Casimir inequalities for a spin-½ Heisenberg strip with four sites, one square and one pendant spin per cell

Each cell n ∈ ℤ has spins aₙ, bₙ, cₙ and dₙ of length ½ (ħ = 1), and

H = Σₙ [aₙ·bₙ + aₙ·cₙ + cₙ·dₙ + cₙ·cₙ₊₁ + dₙ·aₙ₊₁].

Bound the ground-state energy per cell, e, in exact rationals by adding angular momenta.

Bounds and percentage ranges are rounded outwards (lower ends down, upper ends up). The gap and percentages come from the printed bounds.

Averaged over n, let x = ⟨aₙ·bₙ⟩, y = ⟨aₙ·cₙ⟩, z = ⟨cₙ·dₙ⟩, u = ⟨cₙ·cₙ₊₁⟩ and v = ⟨dₙ·aₙ₊₁⟩, so that e = x + y + z + u + v. A block here is two groups of spins, with one coupling inside each and one between them. The pairs in a group of total length A add up to [A(A + 1) − Σs(s + 1)]/2, and groups of lengths A ≥ B have a scalar product in [−B(A + 1), AB]. A block's lowest level is a linear inequality on the means, and a linear program combines these.

Single bonds give x ≥ −3/4, y ≥ −3/4, z ≥ −3/4, u ≥ −3/4 and v ≥ −3/4, so e ≥ −3/4 − 3/4 − 3/4 − 3/4 − 3/4 = −15/4 = −3.75.

Blocks of three spins:
- a₁·(b₁ + c₁) ≥ −½×(1 + 1), so x + y ≥ −1 (the last optimum had −3/2).
- a₂·(d₁ + b₂) ≥ −½×(1 + 1), so x + v ≥ −1 (was −3/2).
- a₂·(d₁ + c₂) ≥ −½×(1 + 1), so y + v ≥ −1 (was −3/2).
- c₁·(d₁ + c₂) ≥ −½×(1 + 1), so z + u ≥ −1 (was −3/2).
Then e = (1/2)(x + y) + (1/2)(x + v) + (1/2)(y + v) + (z + u) ≥ −1/2 − 1/2 − 1/2 − 1 = −5/2 = −2.5. An optimal point is x = −1/2, y = −1/2, z = −1/2, u = −1/2, v = −1/2.

Blocks of four spins:
- a₂·(d₁ + b₂ + c₂) ≥ −½×(3/2 + 1), so x + y + v ≥ −5/4 (was −3/2).
Then e = (x + y + v) + (z + u) ≥ −5/4 − 1 = −9/4 = −2.25. An optimal point is x = −3/4, y = −1/4, z = −3/4, u = −1/4, v = −1/4. Such blocks of five or six gain nothing in x, y, z, u and v alone.

All two-group blocks of up to six among nine consecutive spins (ordered a₁, b₁, c₁, d₁, a₂, …), with 32 unknowns, stay at −9/4.

From above, take products of blocks in which two groups at full length are coupled to their least total spin. The projection theorem gives the moments, and a bond between blocks has their product. Periods of 1 and 2 cells were searched.
- Single spins, repeated every two cells: point a₁, d₁, b₂, c₂ up and b₁, c₁, a₂, d₂ down. Then x = −1/4, y = −1/4, z = −1/4, u = −1/4 and v = −1/4, so e ≤ −5/4 = −1.25.
- Pairs, repeated every cell: couple a₁ with b₁ to a singlet, so that ⟨a₁·b₁⟩ = −3/4; likewise c₁ with d₁. Then x = −3/4, y = 0, z = −3/4, u = 0 and v = 0, so e ≤ −3/2 = −1.5.
- Up to five spins, repeated every two cells: couple d₁ + b₂ + c₂ (spin 3/2) with c₁ + a₂ (spin 1) to total spin ½, pointing down, so that, for example, ⟨c₁·d₁⟩ = −5/12, ⟨dᶻ₁⟩ = −5/18 and ⟨cᶻ₁⟩ = 1/6; couple d₂ + b₃ (spin 1) with a₃ to total spin ½, pointing up, so that, for example, ⟨d₂·a₃⟩ = −1/2, ⟨dᶻ₂⟩ = 1/3 and ⟨aᶻ₃⟩ = −1/6. Then x = (−1/2 − 5/12)/2 = −11/24, y = (−1/36 − 5/12)/2 = −2/9, z = (−5/12 − 5/54)/2 = −55/216, u = (−5/12 − 5/108)/2 = −25/108 and v = (−5/12 − 1/2)/2 = −11/24, so e ≤ −13/8 = −1.625.

Numerically, locally translation-invariant density matrices on 11 spins certify e ≥ −1.951 (1 s for the best cluster tried), and a matrix-product state of bond dimension 32 certifies e ≤ −1.916 (0.8 s). The gap between the rational bounds −9/4 and −13/8 is 0.625, about 33% of |e| ≈ 1.916. By the numerical bounds, the rational lower bound's own error is 47 to 54% of that gap.

The matrix-product state has x = −0.556, y = −0.267, z = −0.474, u = −0.272 and v = −0.348 (uncertified). Its excess over −9/4 is the sum of each inequality's slack times its multiplier:

inequality | slack | multiplier | product
x + y + v ≥ −5/4 | 0.079 | 1 | 0.079
z + u ≥ −1 | 0.254 | 1 | 0.254

These products, from the rounded means, add up to 0.333.

With coupling J on the v bonds, e = x + y + z + u + Jv. Other blocks then matter too:
- d₁·(c₁ + a₂) ≥ −½×(1 + 1), so z + v ≥ −1.
- c₂·(c₁ + d₂ + c₃) ≥ −½×(3/2 + 1), so z + 2u ≥ −5/4.

J | optimal x, y, z, u, v | e ≥
0 to 3/2 | −3/4, −1/4, −3/4, −1/4, −1/4 | −2 − (1/4)J
3/2 to 4 | −1/4, −1/4, −1/4, −1/2, −3/4 | −5/4 − (3/4)J